A quantum Hall bilayer at total filling 2/3 of a Landau level that is 90% n = 1 and 10% n = 0, with softened Coulomb repulsion

Spin-polarized electrons, half in each of two infinite planes, are confined to a Landau level that is 90% n = 1 and 10% n = 0, at total filling ν = 2/3, with no tunnelling. Lengths are in magnetic lengths ℓ, and energies in e²/ℓ. The Coulomb law is softened over a length 2. The pair potential is v(r) = 1/√(r² + 4), with transform v̂(k) = 2π exp(−2k)/k. The level's form factor is F = 1 − (9/20)x, with x = k². Between the layers it is v_o = v(√(r² + d²)), for separations d = 0.5, 1.5 and 4. We bound ε, the least interaction energy per particle less the uniform mean field, in this projected model.

Bounds are rounded outwards: lower ones and their terms down, and upper ones (the trial states' energies) up. Gaps and percentages come from the printed numbers.

A particle has on average aₘ ≥ 0 partners of relative angular momentum m in its own layer, and bₘ ≥ 0 in the other. The guiding centres Rⱼ have three nonnegative structure factors s = ⟨|Σⱼσⱼ exp(ik·Rⱼ)|²⟩/N, averaged over angles. In s₊, σ = 1 and the mean density's peak is removed; in s₋, σ = ±1 by layer; and in sₓ, σ flips the layer. With [f] = ∫s f exp(−x/2) dx, x = k² and Laguerre's Lₘ(x),

aₘ = 2/3 − 2(−1)ᵐ + ([Lₘ]₊ + [Lₘ]₋)/2, bₘ = 2/3 + ([Lₘ]₊ − [Lₘ]₋)/2, [Lₘ]ₓ = (−1)ᵐ(2 − bₘ).

The last relation holds because swapping a pair's labels is, by the statistics, swapping its positions. Likewise aₘ = 0 for even m. With U_± = F²(v̂ ± v̂_o)/(8π), ε = ε₀ + ([U₊]₊ + [U₋]₋)/2, where ε₀ = −½∫(U₊ + U₋) exp(−x/2) dx = −0.17465, rounded down. Since s ≥ 0, any W ≤ U has [W] ≤ [U], and any Y ≥ 0 has [Y] ≥ 0. A certificate is a W whose moment the constraints bound from below. Interval arithmetic proves each inequality for all x > 0.

d = 0.5. No short certificate was found that gains much.

d = 1.5.
W₊ = 0.00017655L₀ + 0.0001873L₂ + 0.00009L₃ + 0.0000157L₄ + 0.00000115L₅ = 0.0004707 − 0.00071315x + 0.000563x²/2 − 0.0001643x³/6 + 0.00002145x⁴/24 − 0.00000115x⁵/120 ≤ U₊
W₋ = 0.00014165L₀ + 0.0001577L₂ + 0.00009L₃ + 0.0000157L₄ + 0.00000105L₅ = 0.0004061 − 0.00065345x + 0.0005324x²/2 − 0.0001633x³/6 + 0.00002095x⁴/24 − 0.00000105x⁵/120 ≤ U₋
Y = 0.0000001L₀ ≥ 0

x | 0.5 | 1 | 1.8 | 2.3 | 4 | 8.4 | 8.7 | 10.3
U₊ | 0.08788 | 0.01644 | 0.00069 | 0.00001 | 0.00200 | 0.00250 | 0.00243 | 0.00202
W₊ | 0.00018 | 0.00001 | −0.00005 | 0.00001 | 0.00059 | 0.00216 | 0.00218 | 0.00202
U₋ | 0.01537 | 0.00403 | 0.00022 | 0.00001 | 0.00093 | 0.00155 | 0.00152 | 0.00134
W₋ | 0.00014 | −0.00001 | −0.00006 | 4×10⁻⁶ | 0.00052 | 0.00155 | 0.00151 | 0.00099
Y | 1×10⁻⁷ | 1×10⁻⁷ | 1×10⁻⁷ | 1×10⁻⁷ | 1×10⁻⁷ | 1×10⁻⁷ | 1×10⁻⁷ | 1×10⁻⁷

So [W₊]₊ + [W₋]₋ − [Y]ₓ = 0.0010246 − 0.0009414ν + 0.000035b₀ + 0.0000296b₂ + 0.00018a₃ + 0.0000022a₅ + 0.0000001b₅, and ε ≥ −0.17465 + 0.00019 = −0.17446.

d = 4.
W₊ = 0.000225L₀ − 0.0000005L₁ + 0.000241L₂ + 0.0001425L₃ + 0.000032L₄ + 0.0000005L₅ − 0.000015L₆ + 0.0000005L₇ = 0.000626 − 0.000953x + 0.000651x²/2 + 0.000007x³/6 − 0.000173x⁴/24 + 0.000079x⁵/120 − 0.0000115x⁶/720 − 0.0000005x⁷/5040 ≤ U₊
W₋ = 0.000226L₀ + 0.0000005L₁ + 0.000242L₂ + 0.0001435L₃ + 0.000033L₄ − 0.0000005L₅ − 0.000015L₆ + 0.0000005L₇ = 0.00063 − 0.000958x + 0.000651x²/2 + 0.000012x³/6 − 0.000177x⁴/24 + 0.00008x⁵/120 − 0.0000115x⁶/720 − 0.0000005x⁷/5040 ≤ U₋
Y = 0.000001L₀ − 0.000001L₁ + 0.000001L₂ − 0.000001L₃ + 0.000001L₄ = 0.000001 − 0.000002x + 0.000004x²/2 − 0.000003x³/6 + 0.000001x⁴/24 ≥ 0

x | 0.5 | 1 | 1.5 | 2.3 | 4 | 5.9 | 8.1 | 8.2
U₊ | 0.06062 | 0.01110 | 0.00195 | 0.00001 | 0.00148 | 0.00219 | 0.00207 | 0.00206
W₊ | 0.00023 | −0.00001 | −0.00010 | 0.00001 | 0.00086 | 0.00185 | 0.00207 | 0.00205
U₋ | 0.04264 | 0.00937 | 0.00177 | 0.00001 | 0.00145 | 0.00218 | 0.00207 | 0.00206
W₋ | 0.00023 | −0.00001 | −0.00010 | 0.00001 | 0.00086 | 0.00185 | 0.00205 | 0.00203
Y | 4×10⁻⁷ | 5×10⁻⁷ | 1×10⁻⁶ | 2×10⁻⁶ | 4×10⁻⁶ | 0.00001 | 0.00003 | 0.00003

So [W₊]₊ + [W₋]₋ − [Y]ₓ = 0.001354 − 0.001252ν + 0.000286a₃ + 0.000001b₅ + 0.000001a₇, and ε ≥ −0.17465 + 0.00025 = −0.17440.

Upper bounds come from Hartree–Fock states. In a coherent one every electron is in the layers' even superposition, and in a staggered one each layer has its own shifted copy of the pattern.

State | d = 0.5 | d = 1.5 | d = 4
coherent uniform occupation | −0.1154 | −0.1090 | −0.0914
coherent stripes | −0.1636 (period 5.4) | −0.1551 (period 5.5) | −0.1308 (period 5.6)
coherent triangular Wigner crystal | −0.1678 (of holes) | −0.1589 (of holes) | −0.1338 (of holes)
coherent triangular crystal of 2-particle bubbles | −0.1668 (of holes) | −0.1581 (of holes) | −0.1332 (of holes)
coherent triangular crystal of 3-particle bubbles | −0.1623 (of holes) | −0.1543 (of holes) | −0.1307 (of holes)
staggered stripes | −0.1625 (period 10) | −0.1571 (period 6.3) | −0.1555 (period 5.5)
staggered triangular Wigner crystal | −0.1637 | −0.1637 | −0.1637
staggered square Wigner crystal | −0.1637 | −0.1637 | −0.1637
staggered square crystal of 2-particle bubbles | −0.1645 | −0.1630 | −0.1606

Optimized lower bounds follow, first from the pair constraints up to a given m, and last with one group of them left out.

Constraints | d = 0.5 | d = 1.5 | d = 4 | Time
s ≥ 0 alone | −0.1747 | −0.1747 | −0.1747 | –
m ≤ 1 | −0.1747 | −0.1747 | −0.1747 | 0.08 s
m ≤ 3 | −0.1746 | −0.1745 | −0.1745 | 0.1 s
m ≤ 5 | −0.1746 | −0.1745 | −0.1745 | 0.1 s
m ≤ 7 | −0.1746 | −0.1745 | −0.1744 | 0.2 s
m ≤ 11 | −0.1746 | −0.1745 | −0.1744 | 0.3 s
m ≤ 15 | −0.1746 | −0.1745 | −0.1744 | 0.5 s
m ≤ 19 | −0.1746 | −0.1745 | −0.1744 | 0.7 s
m ≤ 19 without the statistics' zeros | −0.1746 | −0.1745 | −0.1744 | –
m ≤ 18 without aₘ ≥ 0 | −0.1746 | −0.1745 | −0.1745 | –
m ≤ 19 without bₘ ≥ 0 | −0.1746 | −0.1745 | −0.1744 | –
m ≤ 19 without sₓ ≥ 0 | −0.1746 | −0.1745 | −0.1744 | –

With gaps relative to the best trial energy:
At d = 0.5, −0.1746 ≤ ε ≤ −0.1678 (4.1%).
At d = 1.5, −0.17446 ≤ ε ≤ −0.1637 (6.6%).
At d = 4, −0.1744 ≤ ε ≤ −0.1637 (6.5%).

The first amplitudes at the relaxations' optima are uncertified, and 0 means under 0.0005. They're left out for d = 0.5.

m | 0 | 1 | 2 | 3 | 4 | 5 | 6 | 7
pseudopotential Vₘ in a layer | 0.327 | 0.290 | 0.261 | 0.237 | 0.217 | 0.201 | 0.187 | 0.176
d = 1.5, Vₘ across | 0.289 | 0.261 | 0.238 | 0.219 | 0.203 | 0.190 | 0.178 | 0.169
d = 1.5, aₘ | 0 | 0.14 | 0 | 0 | 0 | 4.94 | 0 | 1.45
d = 1.5, bₘ | 0 | 2.05 | 0 | 1.32 | 0.52 | 0.02 | 0 | 0
d = 4, Vₘ across | 0.194 | 0.183 | 0.174 | 0.166 | 0.158 | 0.152 | 0.146 | 0.140
d = 4, aₘ | 0 | 0.14 | 0 | 0 | 0 | 4.89 | 0 | 1.53
d = 4, bₘ | 0 | 1.95 | 0.14 | 1.41 | 0.35 | 0 | 0 | 0.68